H₈⁷⁺ as a regular octagon, lowest π state: a lower bound from the local energy, built term by term

An electron moves around these fixed nuclei, with positions (x, y, z) in bohr:
  1: charge 1 at (7.84, 0, 0)
  2: charge 1 at (5.54, 5.54, 0)
  3: charge 1 at (0, 7.84, 0)
  4: charge 1 at (−5.54, 5.54, 0)
  5: charge 1 at (−7.84, 0, 0)
  6: charge 1 at (−5.54, −5.54, 0)
  7: charge 1 at (0, −7.84, 0)
  8: charge 1 at (5.54, −5.54, 0)
E is the lowest level that is odd in z. In atomic units, without the constant repulsion between the nuclei, H = −∇²/2 + V, where V is the sum over the nuclei of −(charge)/(distance from the nucleus). The lowest such state is χ = z times a positive function, as it has no nodes beyond those that its symmetry forces. Since ∇²χ = 0, ∇²(χf) = χΔf, where Δf = ∇²f + 2∇χ·∇f/χ.
A variational calculation with many Gaussians gives E ≈ −0.8695 (computed). The task is to prove a lower bound without a basis set.

Terms that are alike share a coefficient, and are written as sums:
  Σ is over all the nuclei
  Σ_K is over the pairs (1, 2), (1, 8), (2, 3), (3, 4), (4, 5), (5, 6), (6, 7) and (7, 8), 6.0 apart
  Σ_L is over the pairs (1, 5), (2, 6), (3, 7) and (4, 8), 16 apart
Inside a sum, a is the electron's distance from the first nucleus and b from the second. So |∇a| = 1 and Δa = 4/a, and c = ∇a·∇b is the cosine of the angle between the directions to the two nuclei. Also r² = x² + y² + z².

The local energy of φ = χ exp(−S) is
  W = Hφ/φ = V + ΔS/2 − |∇S|²/2.
For any state ψ of this symmetry, integration by parts gives ⟨ψ|H − W|ψ⟩ = ∫|∇ψ − ψ∇φ/φ|²/2 ≥ 0, so E ≥ inf W (Barta's inequality). Here S must be finite inside the region. It may have cusps, but no kink across a surface, which would add a delta function to W. W is concave in the coefficients of S, so optimizing them is a convex problem with one constraint for each configuration, and only a few constraints are active. Adding a multiple of f to S changes W at the rate Δf/2 − ∇S·∇f. It can raise the best bound by at most its coefficient times the sum of these rates, weighted by the active constraints' Lagrange multipliers. Limits are for ε → 0⁺. Where W diverges, the constraint is that its leading coefficient is not negative, and the rates are those of that coefficient. The rates use the printed coefficients. Multipliers and optimized values are only computed. The multipliers add up to 1, apart from those where W diverges, and negligible ones are left out. “Proved” means that W ≥ the bound was verified for all configurations by interval arithmetic on boxes, with 1/r as a coordinate far away, and with each pole bounded through its coefficient. Proved bounds are rounded down, and the gaps and their percentages come from the bounds and E as printed.

Start with S = α Σ(a), a product of orbitals on all the nuclei. W's poles at the nuclei must not be negative, so α ≥ 1/2. But far away all the ∇a are parallel, so |∇S|² tends to at least 16, and the best bound is only −8. S needs each cusp only near its own nucleus.

Each new term comes from a scan of simple ones, with additive constants sized from the variational calculation. Every candidate in turn is added, with all the coefficients roughly optimized, and one is picked by how close its bound comes to the computed E, with a penalty for a long formula. The other candidates shown are sampled afterwards, favouring those that gain, but leaving out any that beat it or nearly tie. Pairs of the candidates shown are tried too, though some may be skipped. A pair is kept only if it looks clearly better than those tried that include the term picked and have no tiny coefficient. The search also tries dropping a term that it added earlier. These tries are reported only when they are adopted.

Round 1. About 90 candidates are tried for a term βf, including these:
  f = ln(Σ(1/(100 + a²))), for which, with m for the sum, ∇m = Σ((−2a/(100 + a²)²)∇a), Δm = Σ(8a²/(100 + a²)³ − 10/(100 + a²)²) and Δf = Δm/m − |∇m|²/m².
  f = Σ_L((a − b)²/(a + b)²), Δf = Σ_L(8(a − b)/(a(a + b)²) − 8(a − b)/(b(a + b)²) + 4(1 − c)/(a + b)² − 8(a − b)²/(a(a + b)³) − 8(a − b)²/(b(a + b)³) + 12(1 + c)(a − b)²/(a + b)⁴).
  f = Σ_K(ln(a + b)), Δf = Σ_K(4/(a(a + b)) + 4/(b(a + b)) − 2(1 + c)/(a + b)²).
  f = ln(Σ(exp(−0.25a))), for which, with m for the sum, ∇m = Σ((−0.25 exp(−0.25a))∇a), Δm = Σ((0.0625 − 1/a) exp(−0.25a)) and Δf = Δm/m − |∇m|²/m².
  f = ln(50 + r²), Δf = 10/(50 + r²) − 4r²/(50 + r²)².
  f = Σ_L(ln(a² + b²)), Δf = Σ_L(20/(a² + b²) − 4a²/(a² + b²)² − 4b²/(a² + b²)² − 8abc/(a² + b²)²).
  f = Σ_K((a − b)⁴), Δf = Σ_K(16(a − b)³/a − 16(a − b)³/b + 24(1 − c)(a − b)²).
With all the coefficients optimized again:
  f | best β | bound
  ln(Σ(1/(100 + a²))) | no gain (meaning under about 1% of what is left to gain)
  Σ_L((a − b)²/(a + b)²) | −2.3 | −1.022
  Σ_K(ln(a + b)) | 2.4 | −1.021
  ln(Σ(exp(−0.25a))) | −3.7 | −0.882
  ln(50 + r²) | no gain
  Σ_L(ln(a² + b²)) | no gain
  Σ_K((a − b)⁴) | −0.00055 | −1.018
Keep ln(Σ(exp(−0.25a))), so that S = α Σ(a) + β ln(Σ(exp(−0.25a))).
With β = −3.7 and α = 0.0095, E ≥ −0.8823 is proved, which leaves a gap of 0.013 to the computed E.
At the optimum, the active constraints are:
  (1) (2.1, 2.1, 2.3), 5.4 from nucleus 2: multiplier 0.72
  (2) (7.1, 7.1, 0), 2.2 from nucleus 2: multiplier 0.28

Round 2. About 70 candidates are tried for a term γf, including these:
  f = Σ_L(ab/(a + b)), Δf = Σ_L(4a/(b(a + b)) + 4b/(a(a + b)) + 2c/(a + b) − 2a(3 + c)/(a + b)² − 2b(3 + c)/(a + b)² + 4ab(1 + c)/(a + b)³).
  f = 1/Σ(1/(2 + a)), for which, with m for the sum, ∇m = Σ((−1/(2 + a)²)∇a), Δm = Σ(2/(2 + a)³ − 4/(a(2 + a)²)) and Δf = 2|∇m|²/m³ − Δm/m².
  f = Σ_L((a − b)²/(a + b)²).
  f = Σ(1/(5 + a²)), Δf = Σ(8a²/(5 + a²)³ − 10/(5 + a²)²).
With all the coefficients optimized again:
  f | rates at (1), (2) | weighted sum | best γ | bound
  Σ_L(ab/(a + b)) | 0.15, −0.70 | −0.088 | −0.28 | −0.8779
  1/Σ(1/(2 + a)) | 0.0094, −0.038 | −0.0039 | −0.44 | −0.8813
  Σ_L((a − b)²/(a + b)²) | 0.044, 0.0073 | 0.034 | 0.54 | −0.8762
  Σ(1/(5 + a²)) | 0.00079, 0.014 | 0.0045 | 0.59 | −0.8805
Keep Σ_L((a − b)²/(a + b)²), so that S = α Σ(a) + β ln(Σ(exp(−0.25a))) + γ Σ_L((a − b)²/(a + b)²).
With γ = 0.54, β = −4.2 and α = 0.002, E ≥ −0.8764 is proved, which leaves a gap of 0.0069.
At the optimum, the active constraints are:
  (1) (4.7, 4.7, 3), 3.2 from nucleus 2: multiplier 0.94
  (2) (4.3, 4.3, 0), 1.8 from nucleus 2: multiplier 0.06

Round 3. About 70 candidates are tried for a term δf, including these:
  f = Σ_L((a − b)⁴), Δf = Σ_L(16(a − b)³/a − 16(a − b)³/b + 24(1 − c)(a − b)²).
  f = ln(Σ(exp(−a))), for which, with m for the sum, ∇m = Σ((−exp(−a))∇a), Δm = Σ((1 − 4/a) exp(−a)) and Δf = Δm/m − |∇m|²/m².
  f = Σ(ln(5 + a)), Δf = Σ(4/(a(5 + a)) − 1/(5 + a)²).
  f = ln(Σ(exp(−0.4a))), for which, with m for the sum, ∇m = Σ((−0.4 exp(−0.4a))∇a), Δm = Σ((0.16 − 1.6/a) exp(−0.4a)) and Δf = Δm/m − |∇m|²/m².
  f = ln(Σ(1/(10 + a)²)), for which, with m for the sum, ∇m = Σ((−2/(10 + a)³)∇a), Δm = Σ(6/(10 + a)⁴ − 8/(a(10 + a)³)) and Δf = Δm/m − |∇m|²/m².
With all the coefficients optimized again:
  f | rates at (1), (2) | weighted sum | best δ | bound
  Σ_L((a − b)⁴) | 1500, 110 | 1400 | 0.0000012 | −0.8747
  ln(Σ(exp(−a))) | −0.075, −0.91 | −0.13 | −0.021 | −0.8741
  Σ(ln(5 + a)) | −0.026, 0.28 | −0.0076 | −0.29 | −0.8744
  ln(Σ(exp(−0.4a))) | 0.0060, −0.25 | −0.0094 | −0.54 | −0.8733
  ln(Σ(1/(10 + a)²)) | 0.0054, −0.060 | 0.0015 | 1.1 | −0.8751
Keep ln(Σ(exp(−0.4a))), so that S = α Σ(a) + β ln(Σ(exp(−0.25a))) + γ Σ_L((a − b)²/(a + b)²) + δ ln(Σ(exp(−0.4a))).
With δ = −0.5, γ = 0.49, β = −3.01 and α = 0.0118, E ≥ −0.8734 is proved, which leaves a gap of 0.0039.

So far, S = 0.0118 Σ(a) − 3.01 ln(Σ(exp(−0.25a))) + 0.49 Σ_L((a − b)²/(a + b)²) − 0.5 ln(Σ(exp(−0.4a)))
gives E ≥ −0.8734. The gap is 0.45% of the binding energy, −E.

The search went further. Those steps are left out, as each gained little or was not proved, but they did lead to a better bound. The best one proved is E ≥ −0.873, which leaves a gap of 0.0035, and comes from
  S = 0.0233 Σ(a) − 3.23 ln(Σ(exp(−0.25a))) + 0.56 Σ_L((a − b)²/(a + b)²) − 0.4 ln(Σ(exp(−0.4a))) − 0.08√(20 + r²).